Stark shift of methyloxirane at 120 kV/cm

Treat methyloxirane (SMILES CC1CO1) as a rigid rotor with principal axes a, b and c, ignoring nuclear spin. Its calculated dipole (B3LYP/def2-SVPD) is 0.95 D along the a axis, 1.71 D along the b axis and 0.48 D along the c axis. With no angular momentum about the field, a state is a function of the field's direction n = (x, y, z) in the frame (a, b, c). In GHz, with its rounded rotational constants, a coupling of 0.5034 per D·kV/cm and L = −i n×∇ on the unit sphere,

H = 18.3 L_x² + 6.62 L_y² + 5.92 L_z² − 57x − 103y − 29z.

Bound its lowest eigenvalue E, and how well 120 kV/cm orients the dipole. All claims are about this model, not about experiment.

Bounds, including derived ones and any figure marked "at least", are rounded outwards (lower ones down, upper ones up), and the field term's minimum is rounded down. Gaps and percentages come from the printed bounds.

The field term alone gives E ≥ −121.240. To use the kinetic energy, take Barta's bound E ≥ min Hψ/ψ with ψ = exp(k·n). The linear part of this local energy is (12.54k_x − 57)x + (24.22k_y − 103)y + (24.92k_z − 29)z, and the rest is −18.3(n×k)_x² − 6.62(n×k)_y² − 5.92(n×k)_z². Cancelling the linear part, with k ≈ (4.55, 4.25, 1.16), proves E ≥ −492, worse than before. The better choice k = (1, 1.47, 0.41) has

Hψ/ψ ≈ −44.46x − 67.397y − 18.783z − 13.905x² + 17.405xy + 5.428xz − 8.996y² + 22.059yz − 46.164z².

Add 49.2(x² + y² + z² − 1), which is zero, and complete the squares:

35.29(x + 0.2466y + 0.0769z − 0.6298)² + 38.06(y + 0.2722z − 0.7414)² + 0.00655(z − 0.0907)² − 84.122.

Done in exact fractions, this gives E ≥ −84.13.

From above, k = (1.4, 1.9, 0.53) has |⟨n⟩| = coth 2|k| − 1/(2|k|) = 0.793417, with |k| = 2.41886, and energy (0.793417/2.41886)(6.27·1.4² + 12.11·1.9² + 12.46·0.53² − 57·1.4 − 103·1.9 − 29·0.53). Hence E ≤ −75.89.

For a convergent ladder, keep the spherical harmonics up to J, and within the rest replace the field term by its minimum, about −121.240. That lowers H and leaves only shell J + 1 coupled; higher shells lie above 5.92(J + 2)(J + 3) − 121.240. At J = 0 the coupled levels solve E = −57²/[3(−108.7 − E)] − 103²/[3(−97.0 − E)] − 29²/[3(−96.3 − E)], and the bound is the least of all these.

J | lower | Ritz (upper) | gap/|E| | time
0 | −137 | 0 | 179% | 5 ms
1 | −110 | −60 | 65% | 5 ms
2 | −83.9 | −73.9 | 13% | 5 ms
3 | −76.88 | −76.28 | 0.78% | 6 ms
4 | −76.547 | −76.521 | 0.034% | 8 ms
5 | −76.53606 | −76.53531 | 0.00098% | 8 ms
6 | −76.535815 | −76.535799 | 2.1×10⁻⁵% | 10 ms
7 | −76.535811 | −76.535810 | 1.3×10⁻⁶% | 10 ms

So the exponentials miss E by 9.9% from below and 0.84% from above, and the ladder passes them at J = 2 and J = 3. Second-order perturbation theory, −(57²/12.54 + 103²/24.22 + 29²/24.92)/3 = −244, is too low by at least 160. Harmonic libration about the field, with quanta 38.05 and 61.72, gives half their sum less 121.240, or −71.36, too high by at least 5.1. Taken alone, the dipole along a gives [−33.517, −33.516], the dipole along b gives [−60.038, −60.037] and the dipole along c gives [−9.0512, −9.0511]; their sum is too low by at least 26.

E is concave in the field, and its slope against the relative field is −√(57² + 103² + 29²)⟨cos⟩, for the angle between dipole and field. At 118.8 and 121.2 kV/cm it is at least −75.5753 and −77.4977, against at most −76.5358 midway. So (−75.5753 + 76.5358)/0.01 ≤ √(57² + 103² + 29²)⟨cos⟩ ≤ (−76.5358 + 77.4977)/0.01, and for methyloxirane ⟨cos⟩ lies in [0.7922, 0.7934]. The last Ritz state has ⟨n⟩ = (0.44, 0.64, 0.177), uncertified, for a dipole along (0.47, 0.85, 0.239). The next eigenvalue of this H, 12.54 above E without a field, lies in [−38.94270, −38.94269] by the last row's matrices, which is 37.5931 to 37.5932 above it.

Gaps and ratios use the printed bounds unless stated. Intermediate decimals and uncertified values are each rounded from full precision. The comparisons with E use the table's best bounds, which are tighter than the worked exponentials'.